A particle in a polyiamond of 24 triangles

·· ▲A ·· ▲B ▼C ▲D ·· ··
·· ▼E ▲F ▼G ▲H ▼I ·· ··
▼J ▲K ▼L ▲M ▼N ▲O ▼P ··
▲Q ▼R ▲S ▼T ▲U ▼V ▲W ▼X

These equilateral triangles of side 1 are joined along their common edges. Bound the lowest eigenvalue λ₁ of the continuum −∇² with hard walls. Where is the particle?

Bounds are rounded outwards (lower ones down, upper ones up), and the tabulated levels μ are rounded down. Gaps come from the printed bounds.

The area is 6√3, so Faber–Krahn gives λ₁ ≥ 1.748. Along the three lattice directions, chord lengths ℓ are at most (4, 4, 4) in L, M, N and T; (4, 4, 3) in F, G and H; (4, 4, 2) in B, K, O, R, S, U and V. Each chord costs at least π²/ℓ², |∇ψ|² is 2/3 of the three squared derivatives' sum, and no triangle, listed or not, has a smaller Σ1/ℓ² than the first, so λ₁ ≥ (2π²/3)(1/16 + 1/16 + 1/16) ≥ 1.233.

Crouzeix–Raviart functions are linear on each triangle and match only at edge midpoints. Their lowest level μ obeys μu = 16u − 4s, where s sums u over the other edges of an edge's two triangles. By Collatz–Wielandt, the largest s/u for any positive u on the 27 inner edges bounds μ from below:

edge | u | s | s/u ≤
AE | 14 | 47 | 3.358
BC | 15 | 43 + 9 = 52 | 3.467
BG | 43 | 15 + 68 + 68 = 151 | 3.512
CD | 9 | 15 + 16 = 31 | 3.445
DI | 16 | 9 + 47 = 56 | 3.500
EF | 47 | 14 + 68 + 80 = 162 | 3.447
FG | 68 | 43 + 47 + 80 + 68 = 238 | 3.500
FL | 80 | 47 + 68 + 73 + 93 = 281 | 3.513
GH | 68 | 43 + 68 + 47 + 80 = 238 | 3.500
HI | 47 | 16 + 68 + 80 = 164 | 3.490
HN | 80 | 68 + 47 + 93 + 73 = 281 | 3.513
JK | 35 | 73 + 47 = 120 | 3.429
KL | 73 | 80 + 35 + 47 + 93 = 255 | 3.494
KR | 47 | 35 + 73 + 23 + 33 = 164 | 3.490
LM | 93 | 80 + 73 + 93 + 79 = 325 | 3.495
MN | 93 | 80 + 93 + 79 + 73 = 325 | 3.495
MT | 79 | 93 + 93 + 45 + 45 = 276 | 3.494
NO | 73 | 80 + 93 + 35 + 48 = 256 | 3.507
OP | 35 | 73 + 48 = 121 | 3.458
OV | 48 | 73 + 35 + 34 + 26 = 168 | 3.500
QR | 23 | 47 + 33 = 80 | 3.479
RS | 33 | 47 + 23 + 45 = 115 | 3.485
ST | 45 | 79 + 33 + 45 = 157 | 3.489
TU | 45 | 79 + 45 + 34 = 158 | 3.512
UV | 34 | 48 + 45 + 26 = 119 | 3.500
VW | 26 | 48 + 34 + 8 = 90 | 3.462
WX | 8 | 26 | 3.250

So μ ≥ 16 − 4×281/80 = 39/20, from FL and HN. Liu's bound 1/λ₁ ≤ 1/μ + (0.1893h)² allows for what such functions miss on triangles of side h. With h = 1 it gives λ₁ ≥ 1.822. From above, take a continuous piecewise linear ψ with these values on the lattice with h = 1/2, where dots lie on the wall:

         ·       ·   ·   ·
       ·   ·   ·   4   3   ·
     ·   1   ·   7   8   4   ·
       ·   5  11  13   8   ·
 ·   ·   ·  13  18  14   ·   ·   ·
   ·   4  12  19  19  12   4   ·
     ·   8  15  17  15   8   ·   ·   ·
   ·   3   7  10  10   7   3   1   ·
 ·   ·   ·   ·   ·   ·   ·   ·   ·

With Σψ² = 3449 and Σψψ′ = 8602 over neighbouring pairs, λ₁ ≤ 32(10347 − 8602)/(10347 + 8602) ≤ 2.947. On finer meshes, the same two methods give:

h | edges | μ | lower | upper | gap/upper | time
1/2 | 126 | 2.352 | 2.303 | 2.941 | 22% | 10 ms
1/4 | 540 | 2.493 | 2.479 | 2.718 | 8.8% | 30 ms
1/8 | 2232 | 2.552 | 2.548 | 2.643 | 3.6% | 60 ms
1/16 | 9072 | 2.576 | 2.575 | 2.615 | 1.5% | 0.6 s (also bounding λ₂ to λ₅)

Given λ₂ ≥ 5.38 from the last mesh, Lehmann–Goerisch with 2433 quartic functions narrows this to 2.59473 ≤ λ₁ ≤ 2.59491.

From the largest down, the probabilities in the best trial state, and in brackets those of the Crouzeix–Raviart eigenvector at h = 1 (both uncertified), are M 18.6% (15.2%), N 13.6% (13.3%), L 12.8% (13.0%), H 8.6% (8.7%), T 8.6% (6.6%), G 7.3% (7.2%), F 6.8% (8.5%), O 4.6% (5.7%), K 4.3% (5.5%), V 2.8% (2.6%), R 2.6% (2.4%), U 2.6% (2.0%) and the other twelve together 6.8% (9.3%).